Li₂⁵⁺ at a bond length of 10, lowest πu state: a lower bound from the local energy, built term by term

An electron moves around two fixed nuclei on the z axis: A, of charge 3, at z = −5, and B, of charge 3, at z = 5. Its distances are a from A and b from B. E is the lowest level with angular momentum 1 about the z axis. In atomic units, without the constant Coulomb energy between A and B,
  H = −∇²/2 + V, with V = −3/a − 3/b.
A large variational calculation gives E ≈ −1.42390 (computed), and the continuum for this symmetry starts at 0. The task is to prove a lower bound without a basis set.

The configurations are |a − b| ≤ 10 ≤ a + b. Let c = (a² + b² − 100)/(2ab), the cosine of the angle between the directions to A and B. The lowest state is unique and has no nodes beyond those that its symmetry forces, so it is χ times a function of a and b that is symmetric in a and b, where χ = x + iy. As ∇²χ = 0, ∇²(χf) = χΔf, where Δf = ∇²f + 2∇χ·∇f/χ. Then
  |∇a|² = 1, |∇b|² = 1, ∇a·∇b = c, Δa = 4/a, Δb = 4/b.

The local energy of φ = χ exp(−S) is
  W = Hφ/φ = V + ΔS/2 − |∇S|²/2.
For any state ψ of this form, integration by parts gives ⟨ψ|H − W|ψ⟩ = ∫|∇ψ − ψ∇φ/φ|²/2 ≥ 0, so E ≥ inf W (Barta's inequality). Here S must be finite inside the region. It may have cusps, but no kink across a surface, which would add a delta function to W. W is concave in the coefficients of S, so optimizing them is a convex problem with one constraint for each configuration, and only a few constraints are active. Adding a multiple of f to S changes W at the rate Δf/2 − ∇S·∇f. It can raise the best bound by at most its coefficient times the sum of these rates, weighted by the active constraints' Lagrange multipliers. Limits are for ε → 0⁺. Where W diverges, the constraint is that its leading coefficient is not negative, and the rates are those of that coefficient. The rates use the printed coefficients. Multipliers and optimized values are only computed. The multipliers add up to 1, apart from those where W diverges, and negligible ones are left out. “Proved” means that W ≥ the bound, with its denominators cleared, was verified rigorously for all configurations by Bernstein subdivision. Proved bounds are rounded down, and the gaps and their percentages come from the bounds and E as printed.

Start with S = α(a + b), for which
  W = (2α − 3)/a + (2α − 3)/b − α² − α²c.
With α = 1.5, E ≥ −4.5 is proved, which leaves a gap of 3.1 to the computed E.
At the optimum, the active constraints are:
  (1) a = 12, b = 2 (on the axis, on the side of B): W = −2α² + 7α/6 − 7/4, multiplier 1
  (2) a = 10 + ε, b = ε (at B): εW → 2α − 3, multiplier 2.4
Constraint (1) lies on a = 10 + b, where
  W = (2α − 3)/b − 2α² + (2α − 3)/(10 + b).

Each new term comes from a scan of simple ones, with constants sized from the variational wave function. Every candidate in turn is added, with all the coefficients roughly optimized, and one is picked by how much of the gap it closes, with a penalty for a long Δf. The other candidates shown are sampled afterwards, favouring those that gain, but leaving out any that beat it or nearly tie. Pairs of the candidates shown are tried too, though some may be skipped. A pair is kept only if it looks clearly better than those tried that include the term picked and have no tiny coefficient. The search also tries dropping a term that it added earlier, or changing any constant in it. These tries are reported only when they are adopted.

Round 1. About 40 candidates are tried for a term βf, including these:
  f = ln(a + b), Δf = 4/(a(a + b)) + 4/(b(a + b)) − 2(1 + c)/(a + b)².
  f = (a − b)², Δf = 20 − 8a/b − 8b/a − 4c.
  f = ab/(a + b), Δf = −4(50ab − a⁴ − a³b − ab³ − b⁴)/(ab(a + b)³).
  f = (a − b)⁴, Δf = 16(a − b)³/a − 16(a − b)³/b + 24(1 − c)(a − b)².
  f = ln(a² + b²), Δf = 4(100 + 3a² + 3b²)/(a² + b²)².
Two more from the sample are left out, because their weighted sums of rates are unreliable.
With all the coefficients optimized again:
  f | rates at (1), (2) | weighted sum | best β | bound
  ln(a + b) | −0.36, 0.2 | 0.12 | no gain (meaning under about 1% of what is left to gain)
  (a − b)² | −17, −40 | −110 | −0.040 | −1.50
  ab/(a + b) | −1.6, 2 | 3.2 | 1.9 | −1.56
  (a − b)⁴ | −3300, −8000 | −23000 | −0.00023 | −1.63
  ln(a² + b²) | −0.52, 0 | −0.52 | no gain
Keep (a − b)², so that S = α(a + b) + β(a − b)².
With β = −0.04 and α = 0.79, E ≥ −1.496 is proved, which leaves a gap of 0.072.
At the optimum, the active constraint is:
  (1) a = 10.06, b = 1.29 (on the side of B): multiplier 1

Round 2. About 35 candidates are tried for a term γf, including these:
  f = (a − b)⁶, Δf = 24(a − b)⁵/a − 24(a − b)⁵/b + 60(1 − c)(a − b)⁴.
  f = ln(20 + a²) + ln(20 + b²), Δf = 10/(20 + a²) − 4a²/(20 + a²)² + 10/(20 + b²) − 4b²/(20 + b²)².
  f = (a − b)²/(100 + (a − b)²), Δf = 200(10000 − 800a² + 1600ab − 800b² − a⁴ + 4a³b − 6a²b² + 4ab³ − b⁴)/(ab(100 + a² − 2ab + b²)³).
  f = (a − b)⁴.
With all the coefficients optimized again:
  f | rate at (1) | best γ | bound
  (a − b)⁶ | 130000 | 0.00000036 | −1.455
  ln(20 + a²) + ln(20 + b²) | 0.030 | 0.19 | −1.490
  (a − b)²/(100 + (a − b)²) | −0.010 | −6.7 | −1.431
  (a − b)⁴ | 540 | 0.000099 | −1.446
Keep (a − b)²/(100 + (a − b)²), so that S = α(a + b) + β(a − b)² + γ(a − b)²/(100 + (a − b)²).
With γ = −6.7, β = −0.02028 and α = 0.766, E ≥ −1.4309 is proved, which leaves a gap of 0.0070.
At the optimum, the active constraints are:
  (1) a = 9.66, b = 1.73 (on the side of B): multiplier 0.73
  (2) a = 10.55, b = 0.83 (on the side of B): multiplier 0.27

Round 3. About 35 candidates are tried for a term δf, including these:
  f = a²/(200 + a²) + b²/(200 + b²), Δf = 10/(200 + a²) − 18a²/(200 + a²)² + 8a⁴/(200 + a²)³ + 10/(200 + b²) − 18b²/(200 + b²)² + 8b⁴/(200 + b²)³.
  f = (a − b)⁴.
  f = ln(5 + a + b), Δf = 4/(a(5 + a + b)) + 4/(b(5 + a + b)) − 2(1 + c)/(5 + a + b)².
  f = 1/(a + b), Δf = −4/(a(a + b)²) − 4/(b(a + b)²) + 4(1 + c)/(a + b)³.
The rates are left out, because not all their weighted sums are reliable.
With all the coefficients optimized again:
  f | best δ | bound
  a²/(200 + a²) + b²/(200 + b²) | 0.44 | −1.4302
  (a − b)⁴ | −0.000014 | −1.4302
  ln(5 + a + b) | −1.0 | −1.4265
  1/(a + b) | 2.6 | −1.4271
Keep ln(5 + a + b), so that S = α(a + b) + β(a − b)² + γ(a − b)²/(100 + (a − b)²) + δ ln(5 + a + b).
With δ = −1.03, γ = −6.7, β = −0.02022 and α = 0.8296, E ≥ −1.4267 is proved, which leaves a gap of 0.0028.
At the optimum, the active constraints are:
  (1) a = 9.97, b = 2.03 (on the side of B): multiplier 0.77
  (2) a = 10.84, b = 1.12 (on the side of B): multiplier 0.15
  (3) a = 9, b = 1 (between A and B, on the side of B): multiplier 0.05
  (4) a = 9.865, b = 0.135 (between A and B, on the side of B): multiplier 0.03

Round 4. About 25 candidates are tried for a term ηf, including these:
  f = (a − b)⁶.
  f = ln(a² + b²).
  f = (a − b)²/(20 + (a − b)²), Δf = 40(2000 − 400a² + 800ab − 400b² − a⁴ + 4a³b − 6a²b² + 4ab³ − b⁴)/(ab(20 + a² − 2ab + b²)³).
  f = a²/(2 + a) + b²/(2 + b), Δf = 10/(2 + a) − 8a/(2 + a)² + 2a²/(2 + a)³ + 10/(2 + b) − 8b/(2 + b)² + 2b²/(2 + b)³.
One more from the sample is left out, because its weighted sum of rates is unreliable.
With all the coefficients optimized again:
  f | rates at (1), (2), (3), (4) | weighted sum | best η | bound
  (a − b)⁶ | 210000, −600000, 460000, −5600000 | −73000 | −0.000000030 | −1.42604
  ln(a² + b²) | −0.016, −0.18, 0.38, 0.38 | −0.0089 | no gain
  (a − b)²/(20 + (a − b)²) | 0.014, −0.039, 0.027, −0.36 | −0.0045 | −1.1 | −1.42497
  a²/(2 + a) + b²/(2 + b) | −0.30, −0.70, 2.1, 3.7 | −0.12 | no gain
Keep (a − b)²/(20 + (a − b)²), so that S = α(a + b) + β(a − b)² + γ(a − b)²/(100 + (a − b)²) + δ ln(5 + a + b) + η(a − b)²/(20 + (a − b)²).
With η = −1, δ = −1.04, γ = −5.66, β = −0.02154 and α = 0.82961, E ≥ −1.42502 is proved, which leaves a gap of 0.0011.
At the optimum, the active constraints are:
  (1) a = 10.56, b = 1.44 (on the side of B): multiplier 0.57
  (2) a = 9.3, b = 2.6 (on the side of B): multiplier 0.33
  (3) a = 9.56, b = 0.44 (between A and B, on the side of B): multiplier 0.1

Round 5. About 25 candidates are tried for a term ζf, including these:
  f = 1/(a² + b²), Δf = −4(200 + a² + b²)/(a² + b²)³.
  f = a/(2 + a) + b/(2 + b), Δf = 4/(a(2 + a)) − 6/(2 + a)² + 2a/(2 + a)³ + 4/(b(2 + b)) − 6/(2 + b)² + 2b/(2 + b)³.
  f = ln(5 + ab), Δf = 4a/(b(5 + ab)) + 4b/(a(5 + ab)) + 2c/(5 + ab) − a²/(5 + ab)² − b²/(5 + ab)² − 2abc/(5 + ab)².
  f = (a − b)⁶.
With all the coefficients optimized again:
  f | rates at (1), (2), (3) | weighted sum | best ζ | bound
  1/(a² + b²) | 0.0011, −0.00017, −0.0040 | 0.00017 | no gain
  a/(2 + a) + b/(2 + b) | −0.079, −0.083, 0.92 | 0.020 | no gain
  ln(5 + ab) | −0.24, −0.25, 2.7 | 0.051 | no gain
  (a − b)⁶ | −31000, 160000, −110000 | 24000 | 0.000000038 | −1.42421
Keep (a − b)⁶, so that S = α(a + b) + β(a − b)² + γ(a − b)²/(100 + (a − b)²) + δ ln(5 + a + b) + η(a − b)²/(20 + (a − b)²) + ζ(a − b)⁶.
With ζ = 0.000000038, η = −1.63, δ = −1.04, γ = −4.469, β = −0.024704 and α = 0.82933, E ≥ −1.42422 is proved, which leaves a gap of 0.00032.
The search went further, but those steps are left out, as each gained little or was not proved.

In all, S = 0.82933(a + b) − 0.024704(a − b)² − 4.469(a − b)²/(100 + (a − b)²) − 1.04 ln(5 + a + b) − 1.63(a − b)²/(20 + (a − b)²) + 0.000000038(a − b)⁶
gives E ≥ −1.42422. The gap is 0.010% of the first one, and 0.022% of the binding energy. Optimized, all the terms give −1.42421, and leaving out one that was added earlier would give:
  without (a − b)²: −1.4309
  without (a − b)²/(100 + (a − b)²): −1.4323
  without ln(5 + a + b): −1.4285
  without (a − b)²/(20 + (a − b)²): −1.4260